Three Coulomb attractions of strengths 1, 1 and 2 between masses 1, 2 and 6

In the 3D continuum (ħ = 1), three particles with masses 1, 2 and 6 have
H = p₁²/2 + p₂²/4 + p₃²/12 − 1/r₁₂ − 1/r₁₃ − 2/r₂₃.
E is the bottom of the spectrum at zero total momentum.

Final and intermediate bounds are rounded outwards (lower ones down, upper ones up), with their coefficients rounded in the safe direction. Gaps come from the printed bounds.

1. Pairs. If the momentum k is conjugate to a separation r, then ak² − g/r is a hydrogen atom, so at least −g²/(4a). A sum of such terms is at least the sum of their minima. If each particle splits its kinetic energy equally among its pairs, they get a = 3/8, 7/24, 1/6, and E ≥ −(1/(3/8) + 1/(7/24) + 4/(1/6))/4 = −158/21 ≥ −7.524.

2. Pairs at zero total momentum. Each of these momenta is conjugate to its pair's separation, and is squared using p₁ + p₂ + p₃ = 0:
k₁₂ = 5p₁/6 − p₂/6, k₁₂² = 5p₁²/6 + p₂²/6 − 5p₃²/36
k₁₃ = 0.9p₁ − p₃/10, k₁₃² = 0.9p₁² − 0.09p₂² + p₃²/10
k₂₃ = 0.7p₂ − 0.3p₃, k₂₃² = −0.21p₁² + 0.7p₂² + 0.3p₃²
The kinetic energy is at least 0.327k₁₂² + 0.327k₁₃² + 0.32k₂₃², term by term:
p₁²: (5/6)·0.327 + 0.9·0.327 − 0.21·0.32 ≤ 1/2
p₂²: (1/6)·0.327 − 0.09·0.327 + 0.7·0.32 ≤ 1/4
p₃²: −(5/36)·0.327 + 0.1·0.327 + 0.3·0.32 ≤ 1/12
So E ≥ −(2/0.327 + 4/0.32)/4 ≥ −4.655.

3. Local energy. The positive ψ = exp(−2r₁₂/3 − 6r₁₃/7 − 3r₂₃) cancels every 1/r, and by Barta's inequality E is at least the least value of
Hψ/ψ = −1/3 − 3/7 − 3 − (4/7)·cos θ₁ − cos θ₂ − (3/7)·cos θ₃,
where θᵢ is the triangle's angle at i. With unit vectors eᵢ along the opposite sides, taken round the triangle, Σ wᵢ cos θᵢ = w₁w₂w₃(Σ 1/wᵢ² − |Σ eᵢ/wᵢ|²)/2. Dropping the square leaves ((4/7)/(3/7) + (3/7)/(4/7) + (4/7)·(3/7))/2 = 1369/1176. So E ≥ −4.927.

4. A trial state. Any state's mean energy bounds E from above. Put r₁₂ = x + y, r₁₃ = x + z, r₂₃ = y + z, with volume r₁₂r₁₃r₂₃ dx dy dz. For the weight exp(−αx − βy − γz), let Π = αβγ. In units of 1/Π³, the overlap (the integral of 1) is 2(α + β + γ)(αβ + αγ + βγ) − 4Π, and the integral of 1/r₁₂ is 2α²β² + (α + β + γ)Π. By parts, ψ = e^(−F) has ⟨p²⟩ = ⟨∇²F⟩/2. Take ψ = exp(−r₁₂ − 3r₁₃/2 − 9r₂₃/2).
ψ² has (α, β, γ) = (5, 11, 12), Π = 660 and overlap 2·28·247 − 4·660 = 11192. 1/r₁₂ gives 2·55² + 18480 = 24530, 1/r₁₃ gives 2·60² + 18480 = 25680 and 1/r₂₃ gives 2·132² + 18480 = 53328.
Then p₁² gives 24530 + (3/2)·25680 = 63050, p₂² gives 24530 + (9/2)·53328 = 264506 and p₃² gives (3/2)·25680 + (9/2)·53328 = 278496. The kinetic energy is (1/2)·63050 + (1/4)·264506 + (1/12)·278496 = 241719/2 and the net attraction is 24530 + 25680 + 2·53328 = 156866.
Multiplying the exponents by λ gives ⟨H⟩ ≤ 10.799λ² − 14.015λ. At λ ≈ 0.6489, E ≤ −14.015²/(4·10.799) ≤ −4.547.

Result: −4.655 ≤ E ≤ −4.547. Relative to the trial state's total binding, 4.547, the gaps are 65.5% (equal shares), 2.4% (tuned shares) and 8.4% (local energy). A large basis gives −4.555 (uncertified), 0.1 above the lower bound and 0.008 below the upper.

In the trial state at λ = 0.6489, ⟨p₁²⟩ ≈ 2.3721, ⟨p₂²⟩ ≈ 9.9514 and ⟨p₃²⟩ ≈ 10.478. The pair terms of step 2 then average:
12: 0.327·2.1800 − 1.4222 ≈ −0.709, against the minimum −0.765
13: 0.327·2.2871 − 1.4889 ≈ −0.741, against the minimum −0.765
23: 0.32·9.6112 − 2·3.0919 ≈ −3.108, against the minimum −3.125

Second case. Three particles with masses 1, 2 and 6 have
H = p₁²/2 + p₂²/4 + p₃²/12 − 1/r₁₂ − 1/r₁₃ − 4/r₂₃.

1. Pairs. If each particle splits its kinetic energy equally among its pairs, they get a = 3/8, 7/24, 1/6, and E ≥ −(1/(3/8) + 1/(7/24) + 16/(1/6))/4 = −536/21 ≥ −25.53.

2. Pairs at zero total momentum.
k₁₂ = 0.94p₁ − 0.06p₂, k₁₂² = 0.94p₁² + 0.06p₂² − 0.0564p₃²
k₁₃ = p₁, k₁₃² = p₁²
k₂₃ = 0.7p₂ − 0.3p₃, k₂₃² = −0.21p₁² + 0.7p₂² + 0.3p₃²
The kinetic energy is at least 0.291k₁₂² + 0.296k₁₃² + 0.332k₂₃², term by term:
p₁²: 0.94·0.291 + 0.296 − 0.21·0.332 ≤ 1/2
p₂²: 0.06·0.291 + 0.7·0.332 ≤ 1/4
p₃²: −0.0564·0.291 + 0.3·0.332 ≤ 1/12
So E ≥ −(1/0.291 + 1/0.296 + 16/0.332)/4 ≥ −13.76.

3. Local energy. The positive ψ = exp(−2r₁₂/3 − 6r₁₃/7 − 6r₂₃) cancels every 1/r, and by Barta's inequality E is at least the least value of
Hψ/ψ = −1/3 − 3/7 − 12 − (4/7)·cos θ₁ − 2·cos θ₂ − (6/7)·cos θ₃,
where θᵢ is the triangle's angle at i. With unit vectors eᵢ along the opposite sides, taken round the triangle, Σ wᵢ cos θᵢ = w₁w₂w₃(Σ 1/wᵢ² − |Σ eᵢ/wᵢ|²)/2. Here that vector's length is at least 7/4 − 1/2 − 7/6 ≥ 0, so the cosine terms are largest on a line with particle 1 in the middle, where they give 2 + 6/7 − 4/7 = 16/7. So E ≥ −15.05.

4. A trial state. Take ψ = exp(−r₁₂/2 − r₁₃ − 5r₂₃).
ψ² has (α, β, γ) = (3, 11, 12), Π = 396 and overlap 2·26·201 − 4·396 = 8868. 1/r₁₂ gives 2·33² + 10296 = 12474, 1/r₁₃ gives 2·36² + 10296 = 12888 and 1/r₂₃ gives 2·132² + 10296 = 45144.
Then p₁² gives (1/2)·12474 + 12888 = 19125, p₂² gives (1/2)·12474 + 5·45144 = 231957 and p₃² gives 12888 + 5·45144 = 238608. The kinetic energy is (1/2)·19125 + (1/4)·231957 + (1/12)·238608 = 349743/4 and the net attraction is 12474 + 12888 + 4·45144 = 205938.
Multiplying the exponents by λ gives ⟨H⟩ ≤ 9.8597λ² − 23.222λ. At λ ≈ 1.178, E ≤ −23.222²/(4·9.8597) ≤ −13.67.

Result: −13.76 ≤ E ≤ −13.67. Relative to the trial state's total binding, 13.67, the gaps are 86.8% (equal shares), 0.66% (tuned shares) and 10.1% (local energy). A large basis gives −13.68 (uncertified).

Since ⟨k²⟩ ≥ ⟨1/r⟩², step 2 also shows that the true ground state has Σ a(⟨1/r⟩ − g/(2a))² ≤ 13.76 − 13.67 = 0.09. Hence
⟨1/r₁₂⟩ lies within √(0.09/0.291) of 1/(2·0.291), so between 1.16 and 2.28; the trial state has 1.66.
⟨1/r₁₃⟩ lies within √(0.09/0.296) of 1/(2·0.296), so between 1.13 and 2.25; the trial state has 1.71.
⟨1/r₂₃⟩ lies within √(0.09/0.332) of 4/(2·0.332), so between 5.50 and 6.55; the trial state has 6.00.

Third case. Three particles with masses 1, 2 and 6 have
H = p₁²/2 + p₂²/4 + p₃²/12 − 1/r₁₂ − 2/r₁₃ − 1/r₂₃.

1. Pairs. If each particle splits its kinetic energy equally among its pairs, they get a = 3/8, 7/24, 1/6, and E ≥ −(1/(3/8) + 4/(7/24) + 1/(1/6))/4 = −235/42 ≥ −5.596.

2. Pairs at zero total momentum.
k₁₂ = p₁/2 − p₂/2, k₁₂² = p₁²/2 + p₂²/2 − p₃²/4
k₁₃ = 0.8p₁ − p₃/5, k₁₃² = 0.8p₁² − 0.16p₂² + p₃²/5
k₂₃ = 3p₂/4 − p₃/4, k₂₃² = −3p₁²/16 + 3p₂²/4 + p₃²/4
The kinetic energy is at least 0.3k₁₂² + 75k₁₃²/152 + 68k₂₃²/285, term by term:
p₁²: (1/2)·0.3 + 0.8·(75/152) − (3/16)(68/285) = 1/2
p₂²: (1/2)·0.3 − 0.16·(75/152) + (3/4)(68/285) = 1/4
p₃²: −(1/4)·0.3 + 0.2·(75/152) + (1/4)(68/285) = 1/12
So E ≥ −(1/0.3 + 4/(75/152) + 1/(68/285))/4 ≥ −3.908.

3. Local energy. The positive ψ = exp(−2r₁₂/3 − 12r₁₃/7 − 3r₂₃/2) cancels every 1/r, and by Barta's inequality E is at least the least value of
Hψ/ψ = −1/3 − 12/7 − 3/4 − (8/7)·cos θ₁ − (1/2)·cos θ₂ − (3/7)·cos θ₃,
where θᵢ is the triangle's angle at i. Dropping the square leaves ((8/7)·(1/2)/(3/7) + (8/7)·(3/7)/(1/2) + (1/2)·(3/7)/(8/7))/2 = 5881/4704. So E ≥ −4.048.

4. A trial state. Take ψ = exp(−r₁₂/2 − 3r₁₃/2 − 3r₂₃/2).
ψ² has (α, β, γ) = (4, 4, 6), Π = 96 and overlap 2·14·64 − 4·96 = 1408. 1/r₁₂ gives 2·16² + 1344 = 1856, 1/r₁₃ gives 2·24² + 1344 = 2496 and 1/r₂₃ gives 2·24² + 1344 = 2496.
Then p₁² gives (1/2)·1856 + (3/2)·2496 = 4672, p₂² gives (1/2)·1856 + (3/2)·2496 = 4672 and p₃² gives (3/2)·2496 + (3/2)·2496 = 7488. The kinetic energy is (1/2)·4672 + (1/4)·4672 + (1/12)·7488 = 4128 and the net attraction is 1856 + 2·2496 + 2496 = 9344.
Multiplying the exponents by λ gives ⟨H⟩ ≤ 2.9319λ² − 6.6363λ. At λ ≈ 1.132, E ≤ −6.6363²/(4·2.9319) ≤ −3.755.

Result: −3.908 ≤ E ≤ −3.755. Relative to the trial state's total binding, 3.755, the gaps are 49.0% (equal shares), 4.1% (tuned shares) and 7.8% (local energy). A large basis gives −3.761 (uncertified).

Since ⟨k²⟩ ≥ ⟨1/r⟩², step 2 also shows that the true ground state has Σ a(⟨1/r⟩ − g/(2a))² ≤ 3.908 − 3.755 = 0.153. Hence
⟨1/r₁₂⟩ lies within √(0.153/0.3) of 1/(2·0.3), so between 0.95 and 2.39; the trial state has 1.49.
⟨1/r₁₃⟩ lies within √(0.153/(75/152)) of 2/(2·(75/152)), so between 1.46 and 2.59; the trial state has 2.01.
⟨1/r₂₃⟩ lies within √(0.153/(68/285)) of 1/(2·(68/285)), so between 1.29 and 2.90; the trial state has 2.01.